Necessary and sufficient conditions for the well e^(−r) (1 − 3e^(−r))² to bind

In the continuum in three dimensions, H = −∇² − g v(r) (ħ = 1, mass ½), with v(r) = e^(−r) (1 − 3e^(−r))². For angular momenta ℓ = 0, 1, 3, 5, 6, 7 and 12, bound the coupling at which the first bound state appears.

Bounds and their coefficients are rounded outwards (lower bounds down, sufficient couplings up). The table of lower bounds and the errors come from the printed numbers.

With t = ln r and λ = ℓ + ½, a sector binds exactly when some w(t), which stands for √r times the radial function, has ∫(w′² + λ²w²) dt < g∫q w² dt, where q = r²v. Hölder's inequality and the sharp Sobolev inequality on the line then require g^p I(p) ≥ C(2λ)^(2p−1), with I(p) = ∫q^p dt and C = p^p Γ(p)²/((p − 1)^(p−1) Γ(2p)) (Glaser–Martin–Grosse–Thirring). p = 1 is Bargmann's condition.

I(1) = ∫ [r e^(−r) − 6r e^(−2r) + 9r e^(−3r)] dr = 1 − 3/2 + 1 = 1/2 = 0.5, so g ≥ 4λ
I(2) = ∫ [r³e^(−2r) − 12r³e^(−3r) + 54r³e^(−4r) − 108r³e^(−5r) + 81r³e^(−6r)] dr = 3/8 − 8/9 + 81/64 − 648/625 + 3/8 = 32377/360000 ≈ 0.0899361, so g ≥ 7.7007λ^(3/2)
I(3) = ∫ [r⁵e^(−3r) − 18r⁵e^(−4r) + 135r⁵e^(−5r) − 540r⁵e^(−6r) + 1215r⁵e^(−7r) − 1458r⁵e^(−8r) + 729r⁵e^(−9r)] dr = 40/243 − 135/256 + 648/625 − 25/18 + 145800/117649 − 10935/16384 + 40/243 ≈ 0.0216456, so g ≥ 6.9287λ^(5/3)
I(4) = ∫ [r⁷e^(−4r) − 24r⁷e^(−5r) + 252r⁷e^(−6r) − 1512r⁷e^(−7r) + 5670r⁷e^(−8r) − 13608r⁷e^(−9r) + 20412r⁷e^(−10r) − 17496r⁷e^(−11r) + 6561r⁷e^(−12r)] dr ≈ 0.00588193, so g ≥ 6.1959λ^(7/4)
I(6) ≈ 0.000498525, so g ≥ 5.2984λ^(11/6)
p → ∞ is Hardy's bound. q peaks at r ≈ 3.03, where dq/dr = −r(r − 2)e^(−r) + 12r(r − 1)e^(−2r) − 9r(3r − 2)e^(−3r) vanishes, and q ≤ 0.32431 gives g ≥ 3.0834λ².

The resulting lower bounds on g are:
ℓ | p = 1 | 2 | 3 | 4 | 6 | ∞
0 | 2.00 | 2.72 | 2.18 | 1.84 | 1.48 | 0.770
1 | 6.00 | 14.1 | 13.6 | 12.5 | 11.1 | 6.93
3 | 14.0 | 50.4 | 55.9 | 55.4 | 52.6 | 37.7
5 | 22.0 | 99.3 | 118.7 | 122.38 | 120.6 | 93.2
6 | 26.0 | 127 | 156.8 | 163.9 | 163.8 | 130
7 | 30.0 | 158 | 199 | 210.6 | 213.02 | 173
12 | 50.0 | 340 | 466 | 514 | 543.4 | 481

Martin's s-wave condition is g² ∫v dr ∫r²v dr ≥ 1. Here ∫v dr = 1 − 3 + 3 = 1 and ∫r²v dr = 2 − 3/2 + 2/3 = 7/6 ≈ 1.16667, so g ≥ 0.92.

Any trial w gives a sufficient coupling, the left side's integral over the right's. Calogero's has a kink at r = R, and the Sobolev optimizers are smooth.
ℓ = 0: √min(r/R, R/r) with R = 2.9 gives 1/0.26458, or 3.78. √sech(ln(r/2.6)) gives (3π/8)/0.345690, or 3.408.
ℓ = 1: min(r/R, R/r)^(3/2) with R = 3.1 gives 3/0.15572, or 19.3. sech(3 ln(r/3.1)/2) gives 4/0.257552, or 15.54.
ℓ = 3: min(r/R, R/r)^(7/2) with R = 3 gives 7/0.084229, or 83.2. sech²(7 ln(r/3.1)/4) gives (56/5)/0.196096, or 57.115.
ℓ = 5: min(r/R, R/r)^(11/2) with R = 3 gives 11/0.056481, or 195. sech³(11 ln(r/3.1)/6) gives (704/35)/0.163371, or 123.121.
ℓ = 6: min(r/R, R/r)^(13/2) with R = 3 gives 13/0.048341, or 269. sech³(13 ln(r/3)/6) gives (832/35)/0.143415, or 165.76.
ℓ = 7: min(r/R, R/r)^(15/2) with R = 3 gives 15/0.042208, or 356. sech⁵(3 ln(r/3.1)/2) gives (2560/77)/0.155185, or 214.24.
ℓ = 12: min(r/R, R/r)^(25/2) with R = 3 gives 25/0.025709, or 973. sech⁸(25 ln(r/3)/16) gives (163840/2431)/0.122860, or 548.57.

A validated node count gives the true thresholds, and relative errors are measured from the middle of its interval. The table has them for the better upper bound and for the best finite p above. Its last columns share out the latter's loss, unless that is negligible, between the two inequalities, in the true state (uncertified).
ℓ | between | upper bound's error | p | its error | Hölder's share | Sobolev's
0 | 3.3096 and 3.3097 | 3.0% | 2 | 18% | 82% | 18%
1 | 15.415 and 15.416 | 0.81% | 2 | 8.5% | 93% | 7%
3 | 57.0611 and 57.0612 | 0.094% | 3 | 2.0% | 98% | 2%
5 | 123.0419 and 123.0420 | 0.064% | 4 | 0.54% | 98% | 2%
6 | 165.254 and 165.255 | 0.31% | 4 | 0.82% | 82% | 18%
7 | 213.625 and 213.626 | 0.29% | 6 | 0.28% | 61% | 39%
12 | 547.930 and 547.931 | 0.12% | 6 | 0.83% | 54% | 46%